Building a superpotential for a Coulomb potential with delayed screening in two dimensions, one function at a time

In the continuum in two dimensions, H = −½∇² + V(r) in atomic units, with V(r) = −(1/r + 1)e^(−r). Bound the lowest level E with m = 0 by factorizing H. Errors are relative to the binding energy.

Bounds are rounded outwards (lower ones down, upper ones up). Errors come from the printed numbers, unless stated otherwise; those marked "under" are worst cases, rounded up.

For m = 0 and any φ(r), let A = d/dr − 1/(2r) + φ. On reduced radial functions H = ½A†A + L, where L = V + ½(φ′ + φ/r − φ²), so E ≥ inf L (Barta), as A†A ≥ 0. If the solution of Au = 0 has a finite norm and energy, it gives the upper bound ⟨L⟩. Maximizing inf L is a convex problem. Of 27 candidate terms, each step adds the one that does best and can be rounded and proved in interval arithmetic, with near ties going to the shorter formula. A few of the others, picked by rank, are compared with it, using unrounded and uncertified optima. The tables give each step's bounds, L at a few radii, and the time to round and prove the lower bound. Errors are measured from the middle of the node count's interval.

1. Alone, a constant leaves an error of 8.6%. Using 1/(2 + r) instead would make it 3.2 times as large, and using e^(−0.5r) instead would make it 3.5 times as large. With φ = 2, L = 1/r − 2 − e^(−r)/r − e^(−r) ≥ −2, tightest at r = 0 and ∞. Here u = √r exp(−2r).
2. Adding 1/(2 + r) removes 53% of the error. That gain would be 98% as large with e^(−0.5r), under 1% with r/(4 + r²) and under 1% with 1/r. With φ = 1.95 + 0.2/(2 + r), L = 0.975/r − 1.90125 + 0.1/(r(2 + r)) − 0.39/(2 + r) − 0.12/(2 + r)² − e^(−r)/r − e^(−r) ≥ −1.916, tightest at r ≈ 0.23. Here u = √r (2 + r)^(−0.2) exp(−1.95r).
3. Adding r e^(−0.5r) removes 97% of the error. That gain would be 87% as large with e^(−2r), 77% with r/(4 + r²) and under 1% with 1/√r. With φ = 1.5 + 1.005/(2 + r) + 0.3916r e^(−0.5r), L = 0.75/r − 1.125 + 0.5025/(r(2 + r)) − 1.5075/(2 + r) + 0.3916e^(−0.5r) − 0.6853r e^(−0.5r) − 1.0075125/(2 + r)² − 0.393558r e^(−0.5r)/(2 + r) − e^(−r)/r − e^(−r) − 0.07667528r²e^(−r) ≥ −1.8438, tightest at r ≈ 0.14 and 0.92.
4. Adding r/√(4 + r²) removes 98% of the error. That gain would be 98% as large with e^(−2r). With φ = 2.07 − 0.1399/(2 + r) + 0.20245r e^(−0.5r) − 0.15869r/√(4 + r²), φ′ = 0.1399/(2 + r)² + 0.101225(2 − r)e^(−0.5r) − 0.63476/(4 + r²)^(3/2) and L ≥ −1.841367, tightest at r ≈ 0.097, 0.56 and 1.5.

A validated node count gives −1.84132368 < E < −1.84132366.
step | lower | error | upper | error | L(0.03) | L(0.17) | L(0.41) | L(0.82) | L(2) | time
1 | −2 | 8.6% | −1.8399 | 0.077% | −1.99 | −1.92 | −1.84 | −1.76 | −1.70 | 4 ms
2 | −1.916 | 4.1% | −1.84075 | 0.031% | −1.299 | −1.906 | −1.887 | −1.800 | −1.709 | 30 ms
3 | −1.8438 | 0.13% | −1.8413160 | 0.00042% | −1.8198 | −1.8436 | −1.8415 | −1.8436 | −1.8041 | 50 ms
4 | −1.841367 | 0.0024% | −1.841323659 | under 2×10⁻⁶% | −1.841031 | −1.841338 | −1.841348 | −1.841321 | −1.840828 | 0.1 s

Refitting without one term multiplies the final unrounded error by 170 (a constant), 6.2 (1/(2 + r)), 1500 (r e^(−0.5r)) and 57 (r/√(4 + r²)). At step 3 the dual optimum (uncertified), the lowest-energy distribution that these terms can't rule out, puts probabilities 0.512 and 0.488 at r ≈ 0.145 and 0.866. Its ⟨r⟩ ≈ 0.497 and ⟨V⟩ ≈ −3.94 compare with the true 0.486 and −3.94.